Confining the equilibrium size of ¹A₁ in two electrons on charges 1/2, 1/2, 1/2 and 1/3 (regular tetrahedron)

Two electrons move in the continuum around fixed point charges: X(1), X(2), X(3) and X(4) form a regular tetrahedron of edge R. In atomic units Ĥ = h₁ + h₂ + 1/r₁₂ + C/R, with h = −∇²/2 − (1/2)/r_X(1) − (1/2)/r_X(2) − (1/2)/r_X(3) − (1/3)/r_X(4). Here C/R is the centres' exact repulsion, so C is 3·(1/6)/1 + 3·(1/4)/1 = 1.25. The point group is C3v, with X(1) at (0.29, 0.50, −0.15)R, X(2) at (0.29, −0.50, −0.15)R, X(3) at (−0.58, 0, −0.15)R and X(4) at (0, 0, 0.67)R. E(R) is the lowest level in ¹A₁ (totally symmetric). Where is its minimum, with the shape held fixed?

Bounds are rounded outwards (lower ones down, upper ones up), and each chord's constant term comes from its rounded slope. Gaps and percentages come from the printed numbers, and the gaps are rounded up.

At each size, h is replaced by certified lower bounds on its levels, and 1/r₁₂ by the smaller (Q r₁₂ Q)⁻¹ on a set Q of orbital pairs. That is Bazley's lower bound on E, and it also gives a ρ below the next level. A normalized ψ of K correlated Gaussians gives the upper bound λ, with residual r = (Ĥ − λ)ψ. For a shift c that makes Ĥ + c positive, (Ĥ − E)(Ĥ − ρ)/(Ĥ + c) ≥ 0. This weighted form of Temple's inequality puts E within the gap μ(ρ + c)/(ρ − λ) of λ, for a certified μ ≥ ⟨r|(Ĥ + c)⁻¹|r⟩, rounded up far enough to cover the rounding of λ. An uncertified scan with a small basis locates the well and guides the choice of sizes. At R = 1.95, where ρ = −0.317 and c = 1.789:

K | λ | weighted gap
8 | −0.5400 | 0.00266·1.472/0.2230 ≤ 0.0176
16 | −0.54089 | 0.000466·1.472/0.22389 ≤ 0.00307
32 | −0.541049 | 5.97×10⁻⁵·1.472/0.224049 ≤ 0.000393
64 | −0.5410695 | 5.82×10⁻⁶·1.472/0.2240695 ≤ 0.0000383
128 | −0.54107149 | 5.88×10⁻⁷·1.472/0.22407149 ≤ 0.00000387
256 | −0.541071670 | 1.02×10⁻⁷·1.472/0.224071670 ≤ 0.000000671

The well's lowest upper bound is U = −0.541071670, at R = 1.95. Other sizes, each with its own c, can do with fewer Gaussians where they lie well above that:

R | Bazley | ρ | K | λ | weighted gap | best lower bound L | seconds
0.8 | −0.2095 | 0.176 | 8 | −0.1878 | 0.00363·2.834/0.3638 ≤ 0.0283 | −0.2095 | 5.0
1.55 | −0.5393 | −0.263 | 32 | −0.525155 | 5.17×10⁻⁵·1.721/0.262155 ≤ 0.000340 | −0.525495 | 7.9
1.85 | −0.5538 | −0.309 | 64 | −0.5403629 | 5.74×10⁻⁶·1.526/0.2313629 ≤ 0.0000379 | −0.5404008 | 16
1.925 | −0.5537 | −0.315 | 256 | −0.541040852 | 8.36×10⁻⁸·1.486/0.226040852 ≤ 0.000000550 | −0.541041402 | 170
1.94 | −0.5537 | −0.317 | 256 | −0.541070159 | 8.79×10⁻⁸·1.469/0.224070159 ≤ 0.000000577 | −0.541070736 | 180
1.95 | −0.5536 | −0.317 | 256 | −0.541071670 | 1.02×10⁻⁷·1.472/0.224071670 ≤ 0.000000671 | −0.541072341 | 160
1.952 | −0.5535 | −0.318 | 256 | −0.541070277 | 1.11×10⁻⁷·1.472/0.223070277 ≤ 0.000000733 | −0.541071010 | 180
1.966 | −0.5533 | −0.320 | 256 | −0.541045094 | 1.07×10⁻⁷·1.455/0.221045094 ≤ 0.000000705 | −0.541045799 | 180
2.04 | −0.5521 | −0.325 | 64 | −0.5404921 | 6.09×10⁻⁶·1.433/0.2154921 ≤ 0.0000405 | −0.5405326 | 19
2.4 | −0.5397 | −0.341 | 32 | −0.530706 | 5.33×10⁻⁵·1.269/0.189706 ≤ 0.000357 | −0.531063 | 11
4.5 | −0.4344 | −0.346 | 8 | −0.4298 | 0.00261·0.697/0.0838 ≤ 0.0218 | −0.4344 | 6.1
9.5 | −0.3124 | −0.290 | 8 | −0.3109 | 0.00133·0.659/0.0209 ≤ 0.0420 | −0.3124 | 5.3
20 | −0.2732 | −0.214 | 8 | −0.27108 | 0.000209·0.784/0.05708 ≤ 0.00288 | −0.2732 | 5.0

Scaling lengths by R turns R²Ĥ into a kinetic energy plus R times a fixed potential, so R²E is concave and lies above its chords. Between sizes a and b, R²(E − U) is therefore at least its own chord less |U|(R − a)(b − R). Give each size with L > U the reach w = R√((L − U)/|U|), rounded down. By Cauchy–Schwarz, E stays above U between two sizes whose reaches add up to more than the step between them:

R | L − U | w | w + next w, against the step
0.8 | 0.331571670 | 0.626 | 0.888 > 0.75
1.55 | 0.015576670 | 0.262 | 0.3271 > 0.3
1.85 | 0.000670870 | 0.0651 | 0.0794 > 0.075
1.925 | 0.000030268 | 0.0143 | 0.01684 > 0.015
1.94 | 0.000000934 | 0.00254 | —
1.95 | −0.000000671 | no reach | —
1.952 | 0.000000660 | 0.00215 | 0.01565 > 0.014
1.966 | 0.000025871 | 0.0135 | 0.0778 > 0.074
2.04 | 0.000539070 | 0.0643 | 0.3903 > 0.36
2.4 | 0.010008670 | 0.326 | 2.316 > 2.1
4.5 | 0.106671670 | 1.99 | 8.16 > 5
9.5 | 0.228671670 | 6.17 | 20.17 > 10.5
20 | 0.267871670 | 14 | —

For small R, uniting the centres and dropping the electrons' repulsion (1s², charge 11/6) gives E ≥ −121/36 + 1.25/R, which is at least −0.24 up to R = 0.4. Its reach there is 0.298, and 0.924 > 0.4 joins it to R = 0.8. For large R, the lowest level of h is above −0.1923 at R = 20 and never falls on stretching (Lieb and Simon), so from there on E ≥ −0.3846 > U. Over all R, then, E is lowest between R = 1.94 and 1.952 (±0.31%). The chords there, rounded down to R²E ≥ 2.048054580 − 2.105375465R and 2.054593033 − 2.108728518R, keep E above −0.54107517 and −0.54107235, so that minimum is in [−0.54107517, −0.541071670]. The minimum is between 0.291071670 and 0.29107517 below separated centres with one 1s electron on a charge 1/2 and one 1s electron on another charge 1/2 (−1/8 − 1/8 = −0.25), a depth known to ±0.00060%. Other ways of breaking up, or of changing shape, may lie lower. Bazley's bounds alone first exceed U at R = 1.55 and 2.4, going outwards.